Five charged spinless bosons on a sphere around a monopole

Five charged spinless bosons move on a continuous sphere of radius R = 0.2 bohr, pierced evenly by two flux quanta (all Landau levels, no Zeeman term). In units of R and ħ²/mR², and with kinetic momenta π, H = Σ½πᵢ² + ΣV over ten pairs, with V = 0.2/r along the chord r. E is the lowest level with L = 5.

Bounds are rounded outwards (lower ones down, upper ones up); a tiny safety margin can shift even round values. Gaps come from the printed numbers.

Shells l = 1, 2, 3, 4, … have energies 0.5, 2.5, 5.5, 9.5, … This symmetry first occurs in the configuration (1)⁵, and has 1, 1, 3, 2, 3, 6, 4, … multiplets at kinetic energies 2.5, 4.5, 6.5, 7.5, 8.5, 9.5, 10.5, … So r ≤ 2 gives E ≥ 2.5 + 10 × 0.1 = 3.5.

In Legendre polynomials 1/r = ΣPₖ and r = 4/3 − (4/5)P₁ − (4/21)P₂ − (4/45)P₃ − … By exchange symmetry and angular momentum J, that state and the first of some other symmetries have these numbers of pairs.
pair | J | ⟨1/r⟩ = ⟨P₀⟩ + ⟨P₁⟩ + … | ⟨r⟩ | L = 5 | L = 3 | L = 1 | L = 6
(1)², symmetric | 0 | 1 − 1/2 + 1/10 = 3/5 | 12/7 | 0 | 3 | 14/3 | 0
(1)², symmetric | 2 | 1 + 1/4 + 1/100 = 63/50 | 198/175 | 10 | 7 | 16/3 | 6
(1)(2), symmetric | 3 | 1 + 7/15 + 3/35 + 1/245 = 1144/735 | 416/441 | 0 | 0 | 0 | 4
For L = 5, first order is 2.5 + 0.2 × (12.6000), so E ≤ 5.021. Bazley's V ≥ Π(ΠV⁻¹Π)⁻¹Π, with Π projecting on this configuration, puts 1/⟨r⟩ for ⟨1/r⟩, giving 2.5 + 0.2 × (8.8384) ≈ 4.268. The untouched levels start at 4.5, so E ≥ 4.267.

Projecting V + c on all products under a kinetic cut leaves the others above cut − 10c. For example 1/(V + 1.9) ≈ 0.480 − 0.0372P₁ − 0.0311P₂ − 0.0268P₃ − … Against Rayleigh–Ritz there, relative to the Coulomb shift 2.37:
cut | multiplets | c | lower | upper | gap | time
6.5 | 2 | 0.1 | 4.497 | 4.901 | 17% | 8 ms
8.5 | 7 | 0.3 | 4.636 | 4.889 | 11% | 20 ms
10.5 | 16 | 0.5 | 4.692 | 4.881 | 8.0% | 50 ms
13.5 | 39 | 0.8 | 4.730 | 4.877 | 6.2% | 0.12 s
16.5 | 89 | 1.1 | 4.746 | 4.876 | 5.5% | 0.26 s
20.5 | 208 | 1.5 | 4.768 | 4.874 | 4.5% | 0.70 s
24.5 | 443 | 1.9 | 4.783 | 4.872 | 3.8% | 3.1 s
At the last cut c = 0 would give 4.694. Altogether 4.783 ≤ E ≤ 4.872. In the trial state's main configurations, the projected (and trial) state has weight 0.956 (0.947) in (1)⁵, 0.040 (0.048) in (1)⁴(2) and 0.002 (0.002) in (1)³(2)², and its pairs average P₁ ≈ 0.160 (0.152), P₂ ≈ −0.017 (−0.020) and P₃ ≈ −0.005 (−0.007).

The same method encloses those other symmetries' lowest levels.
symmetry | first in | first order | lowest level | against E
L = 3 | (1)⁵ | 2.5 + 0.2 × (1.8000 + 8.8200) ≈ 4.624 | [4.466, 4.549] | 0.234 to 0.406 below
L = 1 | (1)⁵ | 2.5 + 0.2 × (2.8000 + 6.7200) ≈ 4.404 | [4.302, 4.371] | 0.412 to 0.570 below
L = 6 | (1)⁴(2) | 4.5 + 0.2 × (7.5600 + 6.2259) ≈ 7.257 | [6.96, 7.10] | 2.088 to 2.317 above